Three lower bounds compared for a particle on the 4-sphere

(a) A particle on the unit 4-sphere has H = −∇² + V with V = (1/4) cos θ (ħ²/2m = 1), where θ is the angle from a pole. E₀ is its lowest energy. Bound E₀ by a solvable potential, by a factorization and by Temple's inequality.
(b) As in (a), with V = (1/2) cos θ.
(c) As in (a), with V = cos θ.

Bounds are rounded outwards (lower ones down, upper ones up), and energy variances are rounded up. Gaps, percentages and ratios of misses come from the rounded numbers as printed.

(a) The ground state has no node, so work among functions of θ alone. Here ∇²ψ = ψ″ + 3ψ′ cot θ, with weight sin³θ. With c = cos θ ∈ [−1, 1], V = c/4.

Without V, level n is n(n + 3). Since
  V + 1/4 = c/4 + 1/4 = (1/4)(c + 1) ≥ 0
min–max gives E₀ ≥ −1/4.

For real W(θ), integrating ‖ψ′ + Wψ‖² by parts gives H = A†A + U, with A = d/dθ + W and U = V + div W − W², where div W = W′ + 3W cot θ. As A†A ≥ 0, E₀ ≥ inf U, and a number lies under U if the difference can be written with no negative term. With W = a sin θ, U = a²c² + (4a + 1/4)c − a², and inf U is largest near a = −0.0624. For W = −(1/16) sin θ,
  div W = −c/4 and W² = 1/256 − c²/256
  U = c²/256 − 1/256
  U + 1/256 = c²/256 ≥ 0
so E₀ ≥ −1/256 > −0.0039063.

Let E₁ be the next level in this sector. Without V, level n is n(n + 3). Since
  V + 1/4 = c/4 + 1/4 = (1/4)(c + 1) ≥ 0
min–max gives E₁ ≥ 4 − 1/4 = 15/4. If E₁ ≥ ρ, then (H − E₀)(H − ρ) ≥ 0, so a state of mean energy η < ρ and variance σ² gives Temple's bounds η − σ²/(ρ − η) ≤ E₀ ≤ η.

For ψ = 1 − c/15, Hψ = −c²/60 − c/60. Averaging over the normalized measure, ⟨cⁿ⁺²⟩/⟨cⁿ⟩ = (n + 1)/(n + 5) and odd moments vanish, so ⟨c²⟩ = 1/5 and ⟨c⁴⟩ = 3/35. Then
  ‖ψ‖² = ⟨c²/225 − 2c/15 + 1⟩ = 1/1125 + 1 = 1126/1125
  (ψ, Hψ) = ⟨c³/900 − 7c²/450 − c/60⟩ = −7/2250
  ‖Hψ‖² = ⟨c⁴/3600 + c³/1800 + c²/3600⟩ = 1/42000 + 1/18000 = 1/12600
so η = (−7/2250)/(1126/1125) = −7/2252 and σ² = (1/12600)/(1126/1125) − (7/2252)² < 0.0000697. Thus E₀ ≥ −7/2252 − 0.0000697/(15/4 + 7/2252) > −0.0031270.

So −0.0031270 ≤ E₀ ≤ −0.0031083, a gap of 0.0076% of the zero-point energy (0.247). Numerically (uncertified) E₀ ≈ −0.00312368. On the same scale the lower bounds −0.2500000, −0.0039063 and −0.0031270 miss it by 100%, 0.32% and 0.0013%, and the upper by 0.0062%.

(b) With c = cos θ ∈ [−1, 1], V = c/2.

Without V, level n is n(n + 3). Since
  V + 1/2 = c/2 + 1/2 = (1/2)(c + 1) ≥ 0
min–max gives E₀ ≥ −1/2.

With W = (bc + a) sin θ, U = b²c⁴ + 2abc³ + (a² − b² + 5b)c² + (−2ab + 4a + 1/2)c − a² − b, and inf U is largest near a = −0.125 and b = −0.00301. For W = (−c/300 − 1/8) sin θ,
  div W = −c²/60 − c/2 + 1/300 and W² = −c⁴/90000 − c³/1200 − 5621c²/360000 + c/1200 + 1/64
  U = c⁴/90000 + c³/1200 − 379c²/360000 − c/1200 − 59/4800
  U + 1/75 = (c + 1)(1 − c)[(1 − c)(c/90000 + 19/22500) + 71/360000] ≥ 0
so E₀ ≥ −1/75 > −0.013334.

Without V, level n is n(n + 3). Since
  V + 1/2 = c/2 + 1/2 = (1/2)(c + 1) ≥ 0
min–max gives E₁ ≥ 4 − 1/2 = 7/2.

For ψ = 1 − c/8, Hψ = −c²/16. Averaging over the normalized measure, ⟨cⁿ⁺²⟩/⟨cⁿ⟩ = (n + 1)/(n + 5) and odd moments vanish, so ⟨c²⟩ = 1/5 and ⟨c⁴⟩ = 3/35. Then
  ‖ψ‖² = ⟨c²/64 − c/4 + 1⟩ = 1/320 + 1 = 321/320
  (ψ, Hψ) = ⟨c³/128 − c²/16⟩ = −1/80
  ‖Hψ‖² = ⟨c⁴/256⟩ = 3/8960
so η = (−1/80)/(321/320) = −4/321 and σ² = (3/8960)/(321/320) − (4/321)² < 0.000179. Thus E₀ ≥ −4/321 − 0.000179/(7/2 + 4/321) > −0.012513.

So −0.012513 ≤ E₀ ≤ −0.012461, a gap of 0.011% of the zero-point energy (0.488). Numerically (uncertified) E₀ ≈ −0.0124789. On the same scale the lower bounds −0.500000, −0.013334 and −0.012513 miss it by 100%, 0.18% and 0.0070%, and the upper by 0.0037%. Here Temple's inequality comes 0.0008551/0.0000341 ≈ 25 times closer than the factorization.

(c) With c = cos θ ∈ [−1, 1], V = c.

Without V, level n is n(n + 3). Since
  V + 1 = c + 1 ≥ 0
min–max gives E₀ ≥ −1.

With W = a sin θ, U = a²c² + (4a + 1)c − a², and inf U is largest near a = −0.246. For W = −(1/4) sin θ,
  div W = −c and W² = 1/16 − c²/16
  U = c²/16 − 1/16
  U + 1/16 = c²/16 ≥ 0
so E₀ ≥ −1/16 = −0.0625.

Without V, level n is n(n + 3). Since
  V + 1 = c + 1 ≥ 0
min–max gives E₁ ≥ 4 − 1 = 3.

For ψ = 1 − c/4 + c²/48, Hψ = c³/48 − c²/24 − 1/24. Averaging over the normalized measure, ⟨cⁿ⁺²⟩/⟨cⁿ⟩ = (n + 1)/(n + 5) and odd moments vanish, so ⟨c²⟩ = 1/5, ⟨c⁴⟩ = 3/35 and ⟨c⁶⟩ = 1/21. Then
  ‖ψ‖² = ⟨c⁴/2304 − c³/96 + 5c²/48 − c/2 + 1⟩ = 1/26880 + 1/48 + 1 = 9147/8960
  (ψ, Hψ) = ⟨c⁵/2304 − 7c⁴/1152 + c³/32 − 49c²/1152 + c/96 − 1/24⟩ = −1/1920 − 49/5760 − 1/24 = −73/1440
  ‖Hψ‖² = ⟨c⁶/2304 − c⁵/576 + c⁴/576 − c³/576 + c²/288 + 1/576⟩ = 1/48384 + 1/6720 + 1/1440 + 1/576 = 629/241920
so η = (−73/1440)/(9147/8960) = −4088/82323 and σ² = (629/241920)/(9147/8960) − (4088/82323)² < 0.000081. Thus E₀ ≥ −4088/82323 − 0.000081/(3 + 4088/82323) > −0.0496847.

So −0.0496847 ≤ E₀ ≤ −0.0496580, a gap of 0.0028% of the zero-point energy (0.950). Numerically (uncertified) E₀ ≈ −0.04966609. On the same scale the lower bounds −1.0000000, −0.0625000 and −0.0496847 miss it by 100%, 1.4% and 0.0020%, and the upper by 0.00085%. Here Temple's inequality comes 0.01283391/0.00001861 ≈ 690 times closer than the factorization.